Which of P, Q, G, T1 and T2 are needed: 8 electrons in 6 orbitals of N-methylformamide with its C3–O bond stretched to 1.90 Å

N-methylformamide (C₂H₅NO, SMILES CNC=O, with its heavy atoms numbered from the left), with its C3–O bond stretched from 1.21 to 1.90 Å. Its heavy atoms lie in the xy plane. Bond lengths in Å: N–C3 1.34. We keep 8 electrons in 6 localized RHF/6-31G orbitals, and freeze the other 24. Filled in the mean field: 1 = σ(C3–O), 2 = pz(O), 3 = πz(N–C3), 4 = p(O). Empty: 5 = πz*(N–C3), 6 = σ*(C3–O).

H = Σ h_pq E_pq + ½ Σ (pq|rs)(E_pq E_rs − δ_qr E_ps), where E_pq = a_p†a_q + b_p†b_q, and a and b annihilate up and down electrons. Our bounds are for this finite model, defined by these rounded integrals, with h_pq = h_qp, (pq|rs) = (qp|rs) = (rs|pq) and all others zero. All energies are in millihartree.
h11 = −3380, h22 = −3672, h33 = −2476, h44 = −3688, h55 = −2494, h66 = −3539, h14 = −9, h16 = 397, h23 = −12, h25 = −168, h35 = 179, h46 = −3
(11|11) = 601, (11|22) = 413, (11|33) = 310, (11|44) = 413, (11|55) = 460, (11|66) = 508, (22|22) = 746, (22|33) = 196, (22|44) = 680, (22|55) = 263, (22|66) = 625, (33|33) = 563, (33|44) = 194, (33|55) = 439, (33|66) = 243, (44|44) = 762, (44|55) = 256, (44|66) = 630, (55|55) = 539, (55|66) = 344, (66|66) = 675
(12|12) = 14, (13|13) = 10, (14|14) = 13, (15|15) = 48, (16|16) = 145, (23|23) = 2, (24|24) = 37, (25|25) = 19, (26|26) = 31, (35|35) = 110, (36|36) = 3, (45|45) = 1, (46|46) = 32, (56|56) = 16
(11|16) = 71, (11|23) = 11, (11|25) = −7, (11|35) = −85, (11|46) = 1, (22|14) = −1, (22|16) = −154, (22|23) = −7, (22|25) = 81, (22|35) = −34, (22|46) = 1, (33|14) = 5, (33|16) = 64, (33|23) = −7, (33|25) = −29, (33|35) = 98, (44|14) = −1, (44|16) = −158, (44|23) = −6, (44|25) = 71, (44|35) = −31, (44|46) = 1, (55|14) = 1, (55|16) = 110, (55|23) = 9, (55|25) = −35, (55|35) = −48, (66|16) = −108, (66|23) = −1, (66|25) = 49, (66|35) = −54, (66|46) = 1
(12|13) = 6, (12|15) = −12, (12|26) = −16, (12|36) = 3, (12|56) = −9, (13|15) = −21, (13|26) = 1, (13|36) = 5, (13|56) = −11, (14|16) = 1, (14|35) = 2, (14|46) = −17, (15|26) = −4, (15|36) = −10, (15|45) = 1, (15|56) = 26, (16|23) = 8, (16|25) = −42, (16|35) = −28, (23|25) = −3, (23|35) = −12, (24|34) = −1, (24|45) = 6, (25|35) = 4, (26|56) = 4, (36|56) = −6

We want the energy E of the lowest singlet to within 1.5. In which order should the standard conditions be added, and which make others redundant? The variational 2-RDM (two-electron reduced density matrix) lower bound, or bootstrap, is a semidefinite program. Its unknowns are the one- and two-body moments (expectation values), and it minimizes ⟨H⟩ under conditions that the true state meets. The moments that it finds, the minimizer, need not be those of any state. They can be taken real, and averaged over spin rotations and the changes of orbitals' signs that leave H unchanged. They obey the sum rules ⟨N⟩ = 8, ⟨E_pq N⟩ = 8⟨E_pq⟩ and ⟨S²⟩ = 0, with ⟨b_p†a_q S₊⟩ = 0 since S₊ = Σ a_p†b_p annihilates a singlet. The usual conditions are ⟨O†O⟩ ≥ 0 for every O that removes two electrons (the P condition), adds two (Q) or moves one (G), and each splits into a singlet and a triplet block by the spin of O. We start with P alone. We leave aside doublet T2, which is by far the largest block. At each step we try several further conditions, and keep the cheapest that meets the target, or else the cheapest that gains at least nine tenths as much as the best.

For orbital 1, say, α1 = a1†a1, β1 = b1†b1, α1′ = 1 − α1, n1 = E11, m1 = 2 − n1, S1 is its spin, and z1, s1 and d1 project on zero, single and double occupation. A configuration lists the number of electrons in each orbital. The upper bound comes from a trial state, here the lowest singlet eigenvector, at −15150.034. Its main configurations, with their weights rounded down, are 222200 83.9%, 112211 5.3%, 212210 5.2%, 022202 1.4%, 220220 1.1%, 122201 0.93%. Numbers are computed in floating point unless they are called proved. Proved bounds are rounded outwards. Unproved energies and gains can be off by 1 in their last digit, as we round them so that they add up. Working uses the printed numbers, an expectation value given without working uses the unrounded moments, and a 0 may be a small number rounded.

Step 1. P alone gives −19680.832, which leaves a gap of 4530.798. We show a few of the moments, rounded, in units of 10⁻³. We mostly pick ones that differ a lot from the trial state's, or that a test below depends on.
moment | meaning | trial state | minimizer
n6 | electrons in σ*(C3–O) | 115 | 2581
z3 | πz(N–C3) empty | 13 | −2891
m3n6 | holes in πz(N–C3) times electrons in σ*(C3–O) | 5 | −12433
m4n6 | holes in p(O) times electrons in σ*(C3–O) | 17 | 5161
S3·S6 | spin correlation of πz(N–C3) and σ*(C3–O) | 1 | −1884
E53 | an electron from πz(N–C3) to πz*(N–C3) | −63 | 649
E61 | an electron from σ(C3–O) to σ*(C3–O) | −177 | −1831
Against the trial state, the minimizer changes the terms of H that move no electrons by −1462.98. Among the others, it saves most on moving an electron from σ(C3–O) to σ*(C3–O) (−3043.61).

To find the numbered tests, we scan thousands of simple inequalities at the minimizer, and pick a few that it breaks, favouring short ones with a large estimated gain.

(1) This tests a diagonal element of Q on πz(N–C3), with u = a3†b3†.
⟨u†u⟩ = ⟨α3′β3′⟩ = ⟨z3⟩ = −2891, which is impossible. The trial state gives 12.6.

(2) An odd number of electrons in πz*(N–C3) and σ*(C3–O) leaves a net spin. With Y = 2 m3 − n5 + n6 + 1 and T = S5 + S6, Y + 2Tz is odd, so its square is at least 1, and averaging over rotations gives 3Y² + 4T² ≥ 3.
⟨Y²⟩ = ⟨1 + 8 m3 − n5 + 3 n6 + 8 z3 + 2 d5 + 2 d6 − 4 m3n5 + 4 m3n6 − 2 n5n6⟩ = 1000 + 8(−1891) − 109 + 3(2581) + 8(−2891) + 2(0) + 2(0) − 4(217) + 4(−12433) − 2(468) = −81158
⟨T²⟩ = ⟨¾ s5 + ¾ s6 + 2 S5·S6⟩ = ¾(109) + ¾(2581) + 2(−51) = 1915.5
⟨3Y² + 4T² − 3⟩ = 3(−81158) + 4(1915.5) − 3000 = −238812, which is impossible. The trial state gives 1292.

Erdahl's T1 condition is ⟨O†O + OO†⟩ ≥ 0 for any sum O of products of three annihilators. The three-body terms cancel. T2 is like T1, but for products of a creator followed by two annihilators. Doublet or quartet limits O to that spin.
A condition's cost is its number of Lagrange multipliers: one for an equation or inequality, and r(r + 1)/2 for each spin block with r rows, which makes 2034 for P, Q and G. Its least eigenvalue is that of its matrix at the current minimizer, in the moments' units, with a row for each distinct product of operators. Its gain is the rise in the bound when we add it and solve again.
condition | cost | least eigenvalue | gain
singlet Q | 231 | −2999 | 2620.771
triplet Q | 120 | −1000 | 2369.602
singlet G | 666 | −11992 | 4447.751
triplet G | 666 | −5996 | 2579.849
doublet T1 | 2485 | −3000 | 3823.524
quartet T1 | 210 | −1000 | 2153.625
quartet T2 | 4095 | −5999 | 4269.056
We keep singlet G, and the gap falls to 83.047.

Step 2.
moment | meaning | trial state | minimizer
n5 | electrons in πz*(N–C3) | 144 | 391
m1n6 | holes in σ(C3–O) times electrons in σ*(C3–O) | 130 | 332
S2·S4 | spin correlation of pz(O) and p(O) | 0 | −272
E42² | a pair from pz(O) to p(O) | 9 | −707
E61² | a pair from σ(C3–O) to σ*(C3–O) | −238 | −593
With K = n5 + n6 electrons excited, ⟨K(K − 1)⟩/⟨K⟩ would be 1 for double excitations alone. It is 0.80 in the trial state and 1.77 in the minimizer, whose excitations come in larger bunches.

(3) This tests the amplitude for moving a pair from pz(O) to p(O) with the T1 operators u = a2b2a6 and v = a4b4a6, writing (u,v) for ⟨u†v + vu†⟩.
(u,u) = ⟨α2β2α6 + α2′β2′α6′⟩ = ⟨½ n6 + z2 − ½ m2n6⟩ = ½(286) + (−67) − ½(195) = −21.5, which is already impossible
(v,v) = ⟨α4β4α6 + α4′β4′α6′⟩ = ⟨½ n6 + z4 − ½ m4n6⟩ = ½(286) + (−53) − ½(177) = 1.5
(u,v) = ⟨a4†b4†b2a2⟩ = ⟨½ E42²⟩ = ½(−707) = −353.5
For O = u + v, (O,O) = −21.5 + 1.5 + 2(−353.5) = −727, which is impossible. The trial state gives 88.

(4) This tests the spins and occupations of σ(C3–O) and σ*(C3–O) with the Q operators u = a1†b6† and v = b1†a6†.
⟨u†u⟩ = ⟨α1′β6′⟩ = ⟨½ m1 − ¼ m1n6 − ⅓ S1·S6⟩ = ½(144) − ¼(332) − ⅓(−127) ≈ 31
⟨v†v⟩ = ⟨β1′α6′⟩ = ⟨½ m1 − ¼ m1n6 − ⅓ S1·S6⟩ = ½(144) − ¼(332) − ⅓(−127) ≈ 31
⟨u†v⟩ = ⟨−a1†b6†b1a6⟩ = ⟨⅔ S1·S6⟩ = ⅔(−127) ≈ −85
For O = u + v, ⟨O†O⟩ = 31 + 31 + 2(−85) = −108, which is impossible. The trial state gives 7.5.

condition | cost | least eigenvalue | gain
singlet Q | 231 | −426 | 58.414
triplet Q | 120 | −72 | 32.917
triplet G | 666 | −362 | 33.785
doublet T1 | 2485 | −390 | 41.777
quartet T1 | 210 | −30 | 6.916
quartet T2 | 4095 | −397 | 67.780
The last addition has cut the gain of quartet T1 from 2153.625 to 6.916. We keep quartet T2, and the gap falls to 15.267.

Step 3.
moment | meaning | trial state | minimizer
n5 | electrons in πz*(N–C3) | 144 | 236
n6 | electrons in σ*(C3–O) | 115 | 201
E61 | an electron from σ(C3–O) to σ*(C3–O) | −177 | −191
E61² | a pair from σ(C3–O) to σ*(C3–O) | −238 | −309
E53m3 | an electron from πz(N–C3) to πz*(N–C3), times holes in πz(N–C3) | 8 | 28

(5) This tests the amplitude for moving an electron from πz(N–C3) to πz*(N–C3) with the Q operators u = a3†b3†, v = a3†b5† and w = b3†a5†.
⟨u†u⟩ = ⟨α3′β3′⟩ = ⟨z3⟩ = −2, which is already impossible
⟨v†v⟩ = ⟨α3′β5′⟩ = ⟨½ m3 − ¼ m3n5 − ⅓ S3·S5⟩ = ½(70) − ¼(102) − ⅓(−5) ≈ 11.2
⟨w†w⟩ = ⟨β3′α5′⟩ = ⟨½ m3 − ¼ m3n5 − ⅓ S3·S5⟩ = ½(70) − ¼(102) − ⅓(−5) ≈ 11.2
⟨u†v⟩ = ⟨−b5†b3α3′⟩ = ⟨−½ E53m3⟩ = −½(28) = −14
⟨u†w⟩ = ⟨a5†a3β3′⟩ = ⟨½ E53m3⟩ = ½(28) = 14
⟨v†w⟩ = ⟨−a3†b5†b3a5⟩ = ⟨⅔ S3·S5⟩ = ⅔(−5) ≈ −3.3
For O = 2u + v − w, ⟨O†O⟩ = 4(−2) + 11.2 + 11.2 + 4(−14) − 4(14) − 2(−3.3) = −91, which is impossible. The trial state gives 24.6.

(6) This tests the amplitude for moving a pair from σ(C3–O) to σ*(C3–O) with the G operators u = b1†a6, v = b5†a5 and w = b6†a1.
⟨u†u⟩ = ⟨β1′α6⟩ = ⟨¼ m1n6 + ⅓ S1·S6⟩ = ¼(180) + ⅓(−62) ≈ 24.3
⟨v†v⟩ = ⟨α5β5′⟩ = ⟨½ n5 − d5⟩ = ½(236) − 25 = 93
⟨w†w⟩ = ⟨α1β6′⟩ = ⟨1 − ½ m1 − ½ n6 + ¼ m1n6 + ⅓ S1·S6⟩ = 1000 − ½(139) − ½(201) + ¼(180) + ⅓(−62) ≈ 854
⟨u†v⟩ = ⟨−a6†b5†b1a5⟩ = ⟨−⅙ E61n5 − ⅓ E51E65⟩ = −⅙(−121) − ⅓(0) ≈ 20.2
⟨u†w⟩ = ⟨−a6†b6†b1a1⟩ = ⟨−½ E61²⟩ = −½(−309) = 154.5
⟨v†w⟩ = ⟨−a5†b6†b5a1⟩ = ⟨−⅙ E61n5 − ⅓ E51E65⟩ = −⅙(−121) − ⅓(0) ≈ 20.2
For O = 6u − v − w, ⟨O†O⟩ = 36(24.3) + 93 + 854 − 12(20.2) − 12(154.5) + 2(20.2) ≈ −234, which is impossible. The trial state gives 101.

condition | cost | least eigenvalue | gain
singlet Q | 231 | −28 | 9.921
triplet Q | 120 | −8.0 | 0.793
triplet G | 666 | −8.4 | 1.153
doublet T1 | 2485 | −3.4 | 0.193
quartet T1 | 210 | −6.4 | 0.359
We keep singlet Q, and the gap falls to 5.346.

Step 4. The unit is now 10⁻⁴.
moment | meaning | trial state | minimizer
m1 | holes in σ(C3–O) | 1014 | 1216
n6 | electrons in σ*(C3–O) | 1153 | 1412
m1n6 | holes in σ(C3–O) times electrons in σ*(C3–O) | 1298 | 1652
m2m4 | holes in pz(O) times holes in p(O) | 0 | −88
E61 | an electron from σ(C3–O) to σ*(C3–O) | −1770 | −1793
Against the trial state, the minimizer changes the terms of H that move no electrons by +8.97. Among the others, it saves most on moving an electron from σ(C3–O) to σ*(C3–O) (−7.85), then a pair from σ(C3–O) to σ*(C3–O) (−5.05).

(7) This tests the spins and occupations of pz(O) and p(O) with the Q operators u = a2†b4† and v = b2†a4†.
⟨u†u⟩ = ⟨α2′β4′⟩ = ⟨¼ m2m4 − ⅓ S2·S4⟩ = ¼(−88) − ⅓(−22) ≈ −14.7, which is already impossible
⟨v†v⟩ = ⟨β2′α4′⟩ = ⟨¼ m2m4 − ⅓ S2·S4⟩ = ¼(−88) − ⅓(−22) ≈ −14.7, which is already impossible
⟨u†v⟩ = ⟨−a2†b4†b2a4⟩ = ⟨⅔ S2·S4⟩ = ⅔(−22) ≈ −14.7
For O = u + v, ⟨O†O⟩ = −14.7 + (−14.7) + 2(−14.7) ≈ −59, which is impossible. The trial state gives 0.

(8) This tests the spins and occupations of σ(C3–O), πz*(N–C3) and σ*(C3–O) with the T1 operators u = a1a5b6, v = a1b5a6 and w = b1a5a6.
(u,u) = ⟨α1α5β6 + α1′α5′β6′⟩ = ⟨½ m1 − ¼ m1n5 − ¼ m1n6 + ¼ n5n6 + ⅓ S1·S5 − ⅓ S1·S6 − ⅓ S5·S6⟩ = 461
(v,v) = ⟨α1β5α6 + α1′β5′α6′⟩ = ⟨½ m1 − ¼ m1n5 − ¼ m1n6 + ¼ n5n6 − ⅓ S1·S5 + ⅓ S1·S6 − ⅓ S5·S6⟩ = 56
(w,w) = ⟨β1α5α6 + β1′α5′α6′⟩ = ⟨½ m1 − ¼ m1n5 − ¼ m1n6 + ¼ n5n6 − ⅓ S1·S5 − ⅓ S1·S6 + ⅓ S5·S6⟩ = 215
(u,v) = ⟨−a5†b6†b5a6⟩ = ⟨⅔ S5·S6⟩ = −162
(u,w) = ⟨−a1†b6†b1a6⟩ = ⟨⅔ S1·S6⟩ = −321
(v,w) = ⟨−a1†b5†b1a5⟩ = ⟨⅔ S1·S5⟩ = 84
For O = u + v + w, (O,O) = 461 + 56 + 215 + 2(−162) + 2(−321) + 2(84) = −66, which is impossible. The trial state gives 2.9.

condition | cost | least eigenvalue | gain
triplet Q | 120 | −29 | 0.491
triplet G | 666 | −5.9 | 0.031
doublet T1 | 2485 | −26 | 0.571
quartet T1 | 210 | −23 | 0.146
The last addition has raised the gain of doublet T1 from 0.193 to 0.571. We keep doublet T1, and the gap falls to 4.775.

Step 5.
moment | meaning | trial state | minimizer
m1 | holes in σ(C3–O) | 1014 | 1196
n6 | electrons in σ*(C3–O) | 1153 | 1370
m2m4 | holes in pz(O) times holes in p(O) | 0 | −66
S2·S4 | spin correlation of pz(O) and p(O) | 0 | −17
E61 | an electron from σ(C3–O) to σ*(C3–O) | −1770 | −1810

(9) This tests a diagonal element of Q on pz(O) and p(O), with u = a2†b4†.
⟨u†u⟩ = ⟨α2′β4′⟩ = ⟨¼ m2m4 − ⅓ S2·S4⟩ = ¼(−66) − ⅓(−17) ≈ −10.8, which is impossible. The trial state gives 0.

condition | cost | least eigenvalue | gain
triplet Q | 120 | −23 | 0.408
triplet G | 666 | 0 | 0.000
quartet T1 | 210 | −13 | 0.053
We keep triplet Q, and the gap falls to 4.367.

We stop here, at our limit of five steps.

The bound falls short of the target.

T2′ extends T2 by letting each of its two squares add its own single annihilators, on any of the same orbitals, to O.
We are left with singlet P, triplet P, singlet G, quartet T2, singlet Q, doublet T1 and triplet Q, which cost 7948 and leave 4.367. For comparison, P, Q and G leave 10.933, and all nine blocks leave 4.367. Adding all of T2′ to those, at a cost of 30201, would leave 1.162.

For the conditions that we kept, the Lagrange multipliers write H as a constant plus terms with nonnegative expectation values (a sum-of-squares certificate, too long to print). Rounding them and the trial state, checking in exact arithmetic and rounding the result outwards proves −15154.401 ≤ E ≤ −15150.033.
Evaluating the certificate in the trial state shows where the remaining gap is, rounded so as to add up: 3.324 in singlet G, 0.527 in quartet T2, 0.216 in singlet Q, 0.287 in doublet T1 and 0.013 in triplet Q. The other conditions have under 0.001 each.